An angle-dependent inverse-square term in three dimensions

(a) In polar coordinates in three dimensions, let K = −∇² − 1/r + V(θ)/r² with V = 1 − (1/4) cos²θ (ħ²/2m = 1). Decide whether K is bounded below on states with L_z = 1, and if so enclose its lowest energy E₀ there.
(b) As in (a), with V = 1 − 2 cos²θ.
(c) As in (a), with V = 1 − 4 cos²θ.

Bounds are rounded outwards (lower ones down, upper ones up). Gaps and percentages come from the rounded numbers as printed.

(a) Let Λ be the lowest level with L_z = 1 of the angular operator H = L² + V. The radial problem has Λ/r², so by Hardy's inequality K is bounded below in this sector if Λ > −1/4, and not if Λ < −1/4. Writing ψ = f(θ) sin θ e^(iϕ) turns H into −Δ + V on f, where Δf = f″ + 3f′ cot θ, with weight sin³θ, and V gains the constant 2. With c = cos θ ∈ [−1, 1] and the constant 2 included, V = 3 − c²/4.

For real W(θ), integrating ‖f′ + Wf‖² by parts gives H = A†A + U, with A = d/dθ + W and U = V + div W − W², where div W = W′ + 3W cot θ. As A†A ≥ 0, Λ ≥ inf U, and a number lies under U if the difference can be written with no negative term. With W = ac sin θ, U = a²c⁴ + (−a² + 5a − 1/4)c² + 3 − a, and inf U is largest near a = 0.0503. For W = (c/20) sin θ,
  div W = c²/4 − 1/20 and W² = c²/400 − c⁴/400
  U = c⁴/400 − c²/400 + 59/20
  U − 4719/1600 = c⁴/400 − c²/400 + 1/1600 = (1/400)(c² − 1/2)² ≥ 0
so Λ ≥ 4719/1600 = 2.949375.

Take f = 1 + c²/24, so that f′ = −(c/12) sin θ. Averaging over the normalized measure, ⟨cⁿ⁺²⟩/⟨cⁿ⟩ = (n + 1)/(n + 5) and odd moments vanish, so ⟨c²⟩ = 1/5, ⟨c⁴⟩ = 3/35 and ⟨c⁶⟩ = 1/21. Then
  norm = ⟨c⁴/576 + c²/12 + 1⟩ = 1/6720 + 1/60 + 1 = 6833/6720
  kinetic = ⟨−c⁴/144 + c²/144⟩ = −1/1680 + 1/720 = 1/1260
  potential = ⟨−c⁶/2304 − c⁴/64 + 3⟩ = −1/48384 − 3/2240 + 3 = 103633/34560
and Λ ≤ (1/1260 + 103633/34560)/(6833/6720) < 2.9498309.

So K is bounded below in this sector. Its Friedrichs extension has E₀ = −1/(1 + 2√(Λ + 1/4))², which increases with Λ: E₀ ≥ −1/(1 + 2√(5119/1600))² > −0.0477277 and E₀ ≤ −1/(1 + 2√(196780/61497))² < −0.0477223.

So −0.0477277 ≤ E₀ ≤ −0.0477223, a gap of 0.011% of the binding energy. Numerically (uncertified) E₀ ≈ −0.04772371. On the same scale the lower bound misses it by 0.0084%, and the upper by 0.0030%.

(b) With c = cos θ ∈ [−1, 1] and the constant 2 included, V = 3 − 2c².

With W = (bc³ + ac) sin θ, U = b²c⁸ + (2ab − b²)c⁶ + (a² − 2ab + 7b)c⁴ + (−a² + 5a − 3b − 2)c² + 3 − a, and inf U is largest near a = 0.419 and b = −0.0242. For W = (21c/50 − c³/40) sin θ,
  div W = −7c⁴/40 + 87c²/40 − 21/50 and W² = −c⁸/1600 + 173c⁶/8000 − 987c⁴/5000 + 441c²/2500
  U = c⁸/1600 − 173c⁶/8000 + 14c⁴/625 − 7c²/5000 + 129/50
  U − 5159/2000 = (49/50000)(c² − 5/7)² + c⁴(1 − c²)(21/1000 − c²/1600) + 21c⁴/50000 ≥ 0
so Λ ≥ 5159/2000 = 2.5795.

Take f = 1 + c²/4, so that f′ = −(c/2) sin θ. Averaging over the normalized measure, ⟨cⁿ⁺²⟩/⟨cⁿ⟩ = (n + 1)/(n + 5) and odd moments vanish, so ⟨c²⟩ = 1/5, ⟨c⁴⟩ = 3/35 and ⟨c⁶⟩ = 1/21. Then
  norm = ⟨c⁴/16 + c²/2 + 1⟩ = 3/560 + 1/10 + 1 = 619/560
  kinetic = ⟨−c⁴/4 + c²/4⟩ = −3/140 + 1/20 = 1/35
  potential = ⟨−c⁶/8 − 13c⁴/16 − c²/2 + 3⟩ = −1/168 − 39/560 − 1/10 + 3 = 949/336
and Λ ≤ (1/35 + 949/336)/(619/560) = 4793/1857 < 2.5810447.

So K is bounded below in this sector. Its Friedrichs extension has E₀ = −1/(1 + 2√(Λ + 1/4))², which increases with Λ: E₀ ≥ −1/(1 + 2√(5659/2000))² > −0.0525033 and E₀ ≤ −1/(1 + 2√(21029/7428))² < −0.0524811.

So −0.0525033 ≤ E₀ ≤ −0.0524811, a gap of 0.042% of the binding energy. Numerically (uncertified) E₀ ≈ −0.05248598. On the same scale the lower bound misses it by 0.033%, and the upper by 0.0093%.

(c) With c = cos θ ∈ [−1, 1] and the constant 2 included, V = 3 − 4c².

With W = ac sin θ, U = a²c⁴ + (−a² + 5a − 4)c² + 3 − a, and inf U is largest near a = 0.870. For W = (7c/8) sin θ,
  div W = 35c²/8 − 7/8 and W² = 49c²/64 − 49c⁴/64
  U = 49c⁴/64 − 25c²/64 + 17/8
  U − 83/40 = 49c⁴/64 − 25c²/64 + 1/20 = (49/64)(c² − 25/98)² + 11/62720 ≥ 0
so Λ ≥ 83/40 = 2.075.

Take f = 1 + c²/2, so that f′ = −c sin θ. Averaging over the normalized measure, ⟨cⁿ⁺²⟩/⟨cⁿ⟩ = (n + 1)/(n + 5) and odd moments vanish, so ⟨c²⟩ = 1/5, ⟨c⁴⟩ = 3/35 and ⟨c⁶⟩ = 1/21. Then
  norm = ⟨c⁴/4 + c² + 1⟩ = 3/140 + 1/5 + 1 = 171/140
  kinetic = ⟨−c⁴ + c²⟩ = −3/35 + 1/5 = 4/35
  potential = ⟨−c⁶ − 13c⁴/4 − c² + 3⟩ = −1/21 − 39/140 − 1/5 + 3 = 1039/420
and Λ ≤ (4/35 + 1039/420)/(171/140) = 1087/513 < 2.118909.

So K is bounded below in this sector. Its Friedrichs extension has E₀ = −1/(1 + 2√(Λ + 1/4))², which increases with Λ: E₀ ≥ −1/(1 + 2√(93/40))² > −0.060979 and E₀ ≤ −1/(1 + 2√(4861/2052))² < −0.060124.

So −0.060979 ≤ E₀ ≤ −0.060124, a gap of 1.4% of the binding energy. Numerically (uncertified) E₀ ≈ −0.0601314. On the same scale the lower bound misses it by 1.4%, and the upper by 0.012%.